Two-photon Rabi model with a Kerr term: can a converged truncation be trusted?

A doublet (σz = ±1, σ₊ = σ₋† = |↑⟩⟨↓|) couples to an untruncated oscillator a. In units of a's quantum,
H = a†a + 2.5σz + 0.0001a†²a² + 0.45(a² + a†²)(σ₊ + σ₋).
Among the states that H connects to |1,↓⟩ (one quantum), the lowest level seems to settle when a few are kept. Is that plateau the sector's ground energy?

Bounds are rounded outwards (lower ones down, upper ones up). Gaps and percentages come from the printed numbers, and the percentage for the plateau is rounded up.

a²σ₊ annihilates |1,↓⟩, and a†²σ₊ and a†²σ₋ alternately generate |1,↓⟩, |3,↑⟩, |5,↓⟩, |7,↑⟩, |9,↓⟩, …. In this chain d(n) = ⟨n|H|n⟩ and β(n) = ⟨n−1|H|n⟩², counting sites from 0.
|4j+1,↓⟩: d(2j) = (4j+1) − 2.5 + 0.0001(4j+1)(4j) = 0.0016j² + 4.0004j − 1.5, β(2j) = 0.2025(4j+1)(4j).
|4j+3,↑⟩: d(2j+1) = (4j+3) + 2.5 + 0.0001(4j+3)(4j+2) = 0.0016j² + 4.002j + 5.5006, β(2j+1) = 0.2025(4j+3)(4j+2).
Thus d = −1.5, 5.5006, 2.502, 9.5042, 6.5072, 13.511, 10.5156, 17.521, … and β = 0, 1.215, 4.05, 8.505, 14.58, 22.275, 31.59, 42.525, ….

Cut after sites 1, 2, 3, 4, 6 and 8, the chain gives the upper bounds −1.669454, −1.695004, −1.701610, −1.703249, −1.703849 and −1.703900.

Further along, a flat wave of alternating sign has about this energy:
n | (d(n) + d(n+1))/2 | β(n+1) | β(n+2) | mean d minus both √β
2 | 6.0031 | 8.505 | 14.58 | −0.732
4 | 10.0091 | 22.275 | 31.59 | −0.331
10 | 22.0463 | 102.465 | 121.5 | 0.901
20 | 42.1723 | 365.715 | 400.95 | 3.02
40 | 82.6643 | 1378.215 | 1445.85 | 7.52
100 | 206.0603 | 8303.715 | 8468.55 | 22.9
200 | 418.1203 | 32806.215 | 33133.05 | 55.0
400 | 866.2403 | 130411.215 | 131062.05 | 143

For any weight q > 0, a link can lower the energy by at most qψ(n)² + (β/q)ψ(n−1)², by a completed square. So H ≥ diag R, with R(n) = d(n) − q(n) − β(n+1)/q(n+1) and q(0) = 0. The weights q(2j) = 0.5(4j+1) and q(2j+1) = 0.625(4j+3) give, for n ≥ 1,
R(2j) = 0.0016j² + 4.0004j − 1.5 − 0.5(4j+1) − 0.324(4j+2) = 0.0016j² + 0.7044j − 2.648,
R(2j+1) = 0.0016j² + 4.002j + 5.5006 − 0.625(4j+3) − 0.405(4j+4) = 0.0016j² − 0.118j + 2.0056.
So the lowest energy is E ≥ R(0) = −2.148.

Now keep up to 11 sites exact. Beyond site 10, R(n) ≥ R(75) = −0.17 ≥ x = −1.70392, so there the pivots of H − x, eliminated inwards by p(n) = d(n) − x − β(n+1)/p(n+1), are at least q(n). From q(11) = 14.375, rounding down:
p(10): 20.24592 − 102.465/14.375 → 13.11792
p(9): 23.23812 − 85.05/13.11792 → 16.75462
p(8): 16.23112 − 69.255/16.75462 → 12.09763
p(7): 19.22492 − 55.08/12.09763 → 14.67196
p(6): 12.21952 − 42.525/14.67196 → 9.32113
p(5): 15.21492 − 31.59/9.32113 → 11.82584
p(4): 8.21112 − 22.275/11.82584 → 6.32753
p(3): 11.20812 − 14.58/6.32753 → 8.9039
p(2): 4.20592 − 8.505/8.9039 → 3.25072
p(1): 7.20452 − 4.05/3.25072 → 5.95864
p(0): 0.20392 − 1.215/5.95864 → 0.00001
All are positive, so E ≥ −1.70392. Each row below is a separate certificate, whose pivots keep more digits than the worked ones. With S = d(0) − E ≈ 0.204:
last site kept | lower (pivots) | upper (chain cut there) | gap/S | time
1 | −1.95 (tail) | −1.66 | 1.4 | 3 ms
2 | −1.724 | −1.695 | 0.14 | 3 ms
4 | −1.7049 | −1.7032 | 0.0083 | 4 ms
6 | −1.70397 | −1.70384 | 6.4e-4 | 5 ms
8 | −1.703911 | −1.703900 | 5.4e-5 | 3 ms
10 | −1.70390619 | −1.70390519 | 4.9e-6 | 5 ms
(tail): set by the least R further out.

So the plateau is the lowest level, to within 0.004% of S. The last trial state peaks on site 0, |1,↓⟩, with ⟨a†a⟩ ≈ 1.13 and ⟨σz⟩ ≈ −0.932 (uncertified). The first bound is short by 218% of S.